Onsager's lower bound for U¹⁸⁺

The uranium ion U¹⁸⁺ has 74 electrons and a fixed nucleus, with H = Σᵢ(−½∇ᵢ² − 92/rᵢ) + W (continuum, nonrelativistic, atomic units), where W sums 1/rᵢⱼ over 2701 pairs. Bound its lowest energy E by replacing W with a one-electron potential.

Bounds are rounded outwards (lower ones down, upper ones up). Gaps and percentages come from the printed numbers.

The Hartree–Fock determinant [Xe] 4f¹⁴ 5d⁶ ⁵D gives E ≤ −25561. Its repulsion, 8543, is a spherical Hartree energy of 8962 less X = 419 for exchange and self-interaction. Dropping W leaves hydrogenic shells with 2, 8, 18, 32 and 14 electrons, so E ≥ −92²(2/2 + 8/8 + 18/18 + 32/32 + 14/50) ≥ −36226.

Smear each electron into a unit cloud ∝ exp(−|x − xᵢ|²/s²). By Newton's theorem two clouds repel by at most 1/rᵢⱼ, and the 74 clouds minus any screening charge σ have positive Coulomb energy, a square that we drop. If σ is a sum of Gaussians with charges q and radii a,

W ≥ Σᵢu(rᵢ) − D,  u(r) = Σq erf(r/√(a² + s²))/r − 1/(√(2π)s),  D = ΣΣqq′/√(π(a² + a′²)).

The electrons are now independent, so E is at least the sum of the 74 lowest levels of −½∇² − 92/r + u, less D. One Gaussian, with q = 60.2, a = 0.19 and s = 0.052, makes u = 60.2 erf(r/√0.038804)/r − 1/(0.052√(2π)) and D = 60.2²/(0.19√(2π)) ≤ 7609.39. Sturm counts bound the levels from below, per electron: 1s² −3895.89, 2s² −734.85, 2p⁶ −730.96, 3s² −194.53, 3p⁶ −187.98, 3d¹⁰ −173.78, 4s² −72.44, 4p⁶ −68.07, 4d¹⁰ −58.74, 4f¹⁴ −43.30, 5s² −42.27, 5p⁶ −40.38, 5d⁶ −36.56, so E ≥ −19195.06 − 7609.39 ≥ −26805.

Mean radii run from 0.016 to 0.81, so let each electron take, at each r, the allowed s that makes u largest. Each row refits the parameters (the first four rows start from the later ones), and its gap is measured from −25561.

Gaussians in σ | total charge | allowed widths | E ≥ | gap | gap/X | seconds
1 | 60.2 | 0.052 | −26805 | 1244 | 2.97 | 0.9
4 | 74.1 | 0.042 | −26369 | 808 | 1.93 | 0.9
4 | 74.2 | 0.025, 0.081 | −26103 | 542 | 1.29 | 1
5 | 74.1 | 0.019, 0.044, 0.11 | −26036 | 475 | 1.13 | 1
1 | 59.5 | all | −26581 | 1020 | 2.43 | 0.6
2 | 69 | all | −26027 | 466 | 1.11 | 0.8
3 | 72 | all | −25976 | 415 | 0.990 | 2
4 | 73.7 | all | −25966 | 405 | 0.967 | 3
5 | 74 | all | −25965 | 404 | 0.964 | 3

Of the first row's gap, more Gaussians alone remove 35%, free widths alone 18%, and both 68%.

With the single width 0.042, (q, a) = (5.3, 0.05), (14.8, 0.1), (32.5, 0.26), (21.5, 0.6) gives D ≤ 8509.73 and, per electron, the lower bounds 1s² −3820.54, 2s² −687.96, 2p⁶ −676.79, 3s² −185.42, 3p⁶ −176.57, 3d¹⁰ −156.55, 4s² −61.21, 4p⁶ −56.77, 4d¹⁰ −47.60, 4f¹⁴ −34.40, 5s² −29.02, 5p⁶ −27.22, 5d⁶ −23.82, so E ≥ −17858.42 − 8509.73 ≥ −26369.

The last row's (q, a) = (1.7, 0.016), (4.9, 0.042), (13.8, 0.1), (32.9, 0.26), (20.7, 0.61) gives D ≤ 8879.59 (the unrounded sum of self-energies near 72.1, 228, 760, 1661, 280 and cross terms near 209, 261, 242, 65.1, 703, 691, 187, 1839, 521, 1159). At a few radii, with one term for each Gaussian and the smeared electron's self-energy last, adding the terms as rounded:

r | best s | u(r) | screened charge 92 − ru
0.01 | 0.011 | 91 + 125 + 154 + 143 + 38 − 36 = 515 | 86.9
0.03 | 0.017 | 53 + 106 + 149 + 142 + 38 − 23 = 465 | 78.1
0.1 | 0.036 | 17.0 + 48.5 + 112.7 + 134.9 + 37.9 − 11.1 = 339.9 | 58.0
0.3 | 0.085 | 5.7 + 16.3 + 45.9 + 96.4 + 35.1 − 4.7 = 194.7 | 33.6
1 | 0.33 | 1.70 + 4.90 + 13.80 + 32.87 + 19.84 − 1.21 = 71.90 | 20.1

Its lowest levels, beside those of the bare nucleus:

subshell | electrons | −92²/2n² | level ≥ | running sum
1s | 2 | −4232 | −3733.36 | −7466.72
2s | 2 | −1058 | −663.64 | −8794.00
2p | 6 | −1058 | −644.19 | −12659.14
3s | 2 | −470 | −179.25 | −13017.64
3p | 6 | −470 | −169.40 | −14034.04
3d | 10 | −470 | −150.59 | −15539.94
4s | 2 | −265 | −56.16 | −15652.26
4p | 6 | −265 | −51.53 | −15961.44
4d | 10 | −265 | −42.76 | −16389.04
4f | 14 | −265 | −30.55 | −16816.74
5s | 2 | −169 | −22.27 | −16861.28
5p | 6 | −169 | −20.35 | −16983.38
5d | 6 | −169 | −16.88 | −17084.66

So E ≥ −17084.66 − 8879.59 ≥ −25965, and the gap of 404 is 1.6% of the upper bound's size and 4.7% of the repulsion. Deleting each Gaussian in turn, without refitting, costs 67, 282, 1045, 2053 and 301.

Evaluating each step in the determinant splits the gap (uncertified):

source | first row | last row
smearing | 521 | 175
square: clouds about their spherical mean | 306 | 224
square: that mean minus σ | 343 | 1
the rest: orbital relaxation, mesh and rounding | 74 | 4

The hole energy, u minus the potential of σ, stands in for exchange. Per electron:

orbital | ⟨r⟩ | s there | exchange | hole energy | ratio
1s | 0.016 | 0.013 | −32.4 | −49.5 | 1.5
2s | 0.069 | 0.028 | −13.6 | −23.5 | 1.7
2p | 0.058 | 0.025 | −13.5 | −26.1 | 1.9
3s | 0.17 | 0.054 | −6.99 | −12.6 | 1.8
3p | 0.16 | 0.051 | −6.86 | −13.3 | 1.9
3d | 0.14 | 0.046 | −6.71 | −14.1 | 2.1
4s | 0.36 | 0.10 | −3.79 | −6.85 | 1.8
4p | 0.36 | 0.10 | −3.63 | −6.95 | 1.9
4d | 0.36 | 0.10 | −3.36 | −6.95 | 2.1
4f | 0.35 | 0.097 | −2.94 | −6.83 | 2.3
5s | 0.73 | 0.23 | −1.60 | −3.23 | 2.0
5p | 0.75 | 0.23 | −1.43 | −3.14 | 2.2
5d | 0.81 | 0.26 | −1.25 | −2.91 | 2.3

Summed over the determinant's electrons, hole energies overshoot exchange by 34, 95, 124, 116 and 23 in shells n = 1, 2, 3, 4 and 5. The gap is 25 times the 5d orbital's binding energy, 16.2, far too coarse for ionization energies.